Choosing moments to bound the energy of divinyl ketone in the Hubbard model

The molecule is C₅H₆O, with the SMILES C=CC(=O)C=C. Its six heavy atoms, numbered in that order, have one π orbital each, and the five bonds are 1–2–3–4, 5–6 and 3–5. The Hamiltonian is H = −t Σ hᵢⱼ + Σ εᵢnᵢ + U Σ nᵢ↑nᵢ↓, where hᵢⱼ = Σσ (c†ᵢσ cⱼσ + h.c.) hops along a bond. Here t = 1 and U = 3, so energies are in units of t. The site energy εᵢ is −1 on oxygen 4, and 0 elsewhere.

E₀ is the lowest energy of this finite lattice model with six π electrons. Which of 12 families of constraints raise a lower bound on it most cheaply?

Bounds are rounded outwards (lower ones down, upper ones up). Unless stated otherwise, gaps and percentages come from the printed numbers.

The Hückel levels are −2.115, −1 (twice), 0.254, 1 and 1.861, so six free electrons close a shell below a gap of 1.254, at a total of −8.23. With the interaction, the best determinant found, which breaks spin symmetry with |n↑ − n↓| up to 0.77, gives E₀ ≤ −4.0237, and a Lanczos vector of spin 0 over 400 determinants gives E₀ ≤ −4.7465. Their difference, 0.7228, serves as the correlation energy.

A ground state makes the matrix ⟨A†B⟩ positive semidefinite for A, B in any list of operators, and has ⟨A†(Σnᵢ − 6)⟩ = 0, so the least ⟨H⟩ under these conditions is a lower bound. The first list has 1, cᵢσ, nᵢ, nᵢ↑nᵢ↓, cᵢ↑cᵢ↓, the spins Sᵢ and their adjoints. Averaging over spin rotations and the symmetry (1↔6, 2↔5) leaves 69 unknown moments, and the bound is −7.8990. No state has the optimal moments found. They make atom 3 empty, single and double with probabilities p₀ = 0.000, p₁ = 1.000 and p₂ = 0.000, for which Cauchy–Schwarz limits √(⟨h₂₃⟩² + ⟨h₃₄⟩² + ⟨h₃₅⟩²) to √(8p₁)(√p₀ + √p₂) = 0.00, yet they have √(0.817² + 1.633² + 0.817²) = 2.00.

At atom 3 the equations of motion are
  [c₃↑, H] = −c₂↑ − c₄↑ − c₅↑ + 3n₃↓c₃↑,
  [n₃↓c₃↑, H] = 3n₃↓c₃↑ − (n₃↓c₂↑ − S⁻₃c₂↓ + c†₂↓c₃↑c₃↓) − (n₃↓c₄↑ − S⁻₃c₄↓ + c†₄↓c₃↑c₃↓) − (n₃↓c₅↑ − S⁻₃c₅↓ + c†₅↓c₃↑c₃↓).
They suggest some of these 12 candidates, each taken together with adjoints, spin-rotated images and i ↔ j:
- Hubbard operators: nᵢ↓cᵢ↑ on the 6 atoms
- bond hops: c†ᵢσ cⱼσ′ on the 5 bonds
- bond pairs: cᵢσ cⱼσ′ on the 5 bonds
- spin-dressed electrons: Sᶻᵢcⱼ↑ + S⁻ᵢcⱼ↓ on the 5 bonds
- charge-dressed electrons: nᵢcⱼ↑ on the 5 bonds
- pair-dressed holes: c†ⱼ↓cᵢ↑cᵢ↓ on the 5 bonds
- exchange operators: Sᵢ·Sⱼ on the 5 bonds
- spin twists: Sᵢ×Sⱼ on the 5 bonds
- distant spin dressings: Sᶻᵢcₖ↑ + S⁻ᵢcₖ↓ on the 5 pairs i, k two bonds apart
- distant hops: c†ᵢσ cₖσ′ on the 5 pairs i, k two bonds apart
- three-site operators: the spin-½ parts of c†cc, one factor per atom, on the 5 connected triples
- three-site density matrices: ρ ⪰ 0 on the 5 connected triples

Each round tries every candidate left. The table gives the share of the remaining gap that it closes, and in brackets the moments that it adds. Of those that close at least 2% and a third of the round's largest share, the best per added moment is kept. A row ends when its family is kept. We stop after six rounds. Figures for sets whose bounds aren't printed use unrounded values.

candidate | round 1 | round 2 | round 3 | round 4 | round 5 | round 6
Hubbard operators | 92% (25)
bond hops | 92% (57) | 17% (51) | 33% (43) | 26% (48) | 4% (39) | 2% (28)
bond pairs | 60% (28) | 0% (22) | 0% (19) | 0% (19) | 0% (19) | 0.1% (11)
spin-dressed electrons | 0% (49) | 63% (60)
charge-dressed electrons | 72% (49) | 26% (60) | 30% (82) | 24% (82) | 18% (98) | 13% (72)
pair-dressed holes | 67% (44) | 14% (58) | 16% (80) | 16% (80) | 11% (96) | 24% (67)
exchange operators | 0% (26) | 0% (26) | 0% (26) | 0.1% (23) | 0% (18) | 0% (13)
spin twists | 0% (6) | 0% (6) | 26% (6)
distant spin dressings | 0% (49) | 34% (58) | 68% (84) | 57% (84)
distant hops | 0% (55) | 0% (50) | 20% (40) | 9% (47) | 0.2% (36) | 0% (33)
three-site operators | 0% (176) | 22% (229) | 72% (300) | 62% (300) | 50% (337) | 41% (280)
three-site density matrices | 96% (195) | 68% (178) | 75% (149) | 66% (146) | 54% (136)

round | added | moments | largest block | seconds for the kept set | E₀ ≥ | gap/correlation energy
1 | Hubbard operators | 94 | 8 | 0.07 | −5.0080 | 36%
2 | spin-dressed electrons | 154 | 14 | 0.1 | −4.8432 | 13%
3 | spin twists | 160 | 14 | 0.08 | −4.8185 | 10%
4 | distant spin dressings | 244 | 19 | 0.2 | −4.7777 | 4.3%
5 | three-site density matrices | 380 | 19 | 0.6 | −4.7610 | 2.0%
6 | pair-dressed holes | 447 | 25 | 0.7 | −4.7575 | 1.5%

The spin-dressed electrons work together with the Hubbard operators: they raise the bound by under 0.001 in round 1, but by 0.1648 in round 2. Once the Hubbard operators are in, the gain from three-site density matrices falls from 3.034 to 0.178. Leaving one family out of the final set multiplies its gap by 2.4 (Hubbard operators), 3.7 (spin-dressed electrons), 1.00 (spin twists), 1.94 (distant spin dressings), 2.6 (three-site density matrices) and 1.32 (pair-dressed holes).

Here are some uncertified moments of the optima found, beside the symmetry-averaged trial state's. Spin correlations are left out where the energy needn't fix them yet.

moment | round 1 | round 2 | round 6 | trial state
⟨n₁⟩ | 0.991 | 0.981 | 0.982 | 0.982
⟨n₂⟩ | 0.991 | 0.986 | 0.987 | 0.987
⟨n₃⟩ | 0.945 | 0.938 | 0.924 | 0.922
⟨n₄⟩ | 1.090 | 1.130 | 1.139 | 1.140
⟨n₁↑n₁↓⟩ | 0.082 | 0.087 | 0.094 | 0.094
⟨n₂↑n₂↓⟩ | 0.113 | 0.118 | 0.121 | 0.121
⟨n₃↑n₃↓⟩ | 0.117 | 0.119 | 0.118 | 0.117
⟨n₄↑n₄↓⟩ | 0.130 | 0.174 | 0.190 | 0.193
⟨h₁₂⟩ | 1.419 | 1.454 | 1.485 | 1.494
⟨h₂₃⟩ | 0.861 | 0.792 | 0.738 | 0.719
⟨h₃₄⟩ | 1.266 | 1.329 | 1.387 | 1.404
⟨S₁·S₂⟩ | – | −0.506 | −0.508 | −0.512
⟨S₂·S₃⟩ | – | −0.192 | −0.120 | −0.111
⟨S₃·S₄⟩ | – | −0.404 | −0.408 | −0.415

With the multipliers checked in interval arithmetic, the families kept give −4.7575 ≤ E₀ ≤ −4.7465. For other values of U, here is the bracket with the first list and Hubbard operators, and the share of it that one more family closes.

U | 1 | 2 | 4 | 8 | 16
E₀ ≤ | −6.762 | −5.611 | −4.106 | −2.765 | −1.918
E₀ ≥ | −6.804 | −5.755 | −4.454 | −3.170 | −2.198
bond hops | 6% | 9% | 18% | 14% | 8%
bond pairs | 0% | 0% | 0% | 0% | 0%
spin-dressed electrons | 66% | 63% | 63% | 64% | 67%
charge-dressed electrons | 46% | 31% | 24% | 25% | 21%
pair-dressed holes | 16% | 17% | 11% | 7% | 3%
exchange operators | 0% | 0% | 0% | 0% | 0%
spin twists | 0% | 0% | 0% | 0% | 0%
distant spin dressings | 32% | 33% | 33% | 24% | 12%
distant hops | 0% | 0% | 0% | 0% | 0%
three-site operators | 21% | 22% | 20% | 13% | 6%
three-site density matrices | 43% | 54% | 76% | 86% | 90%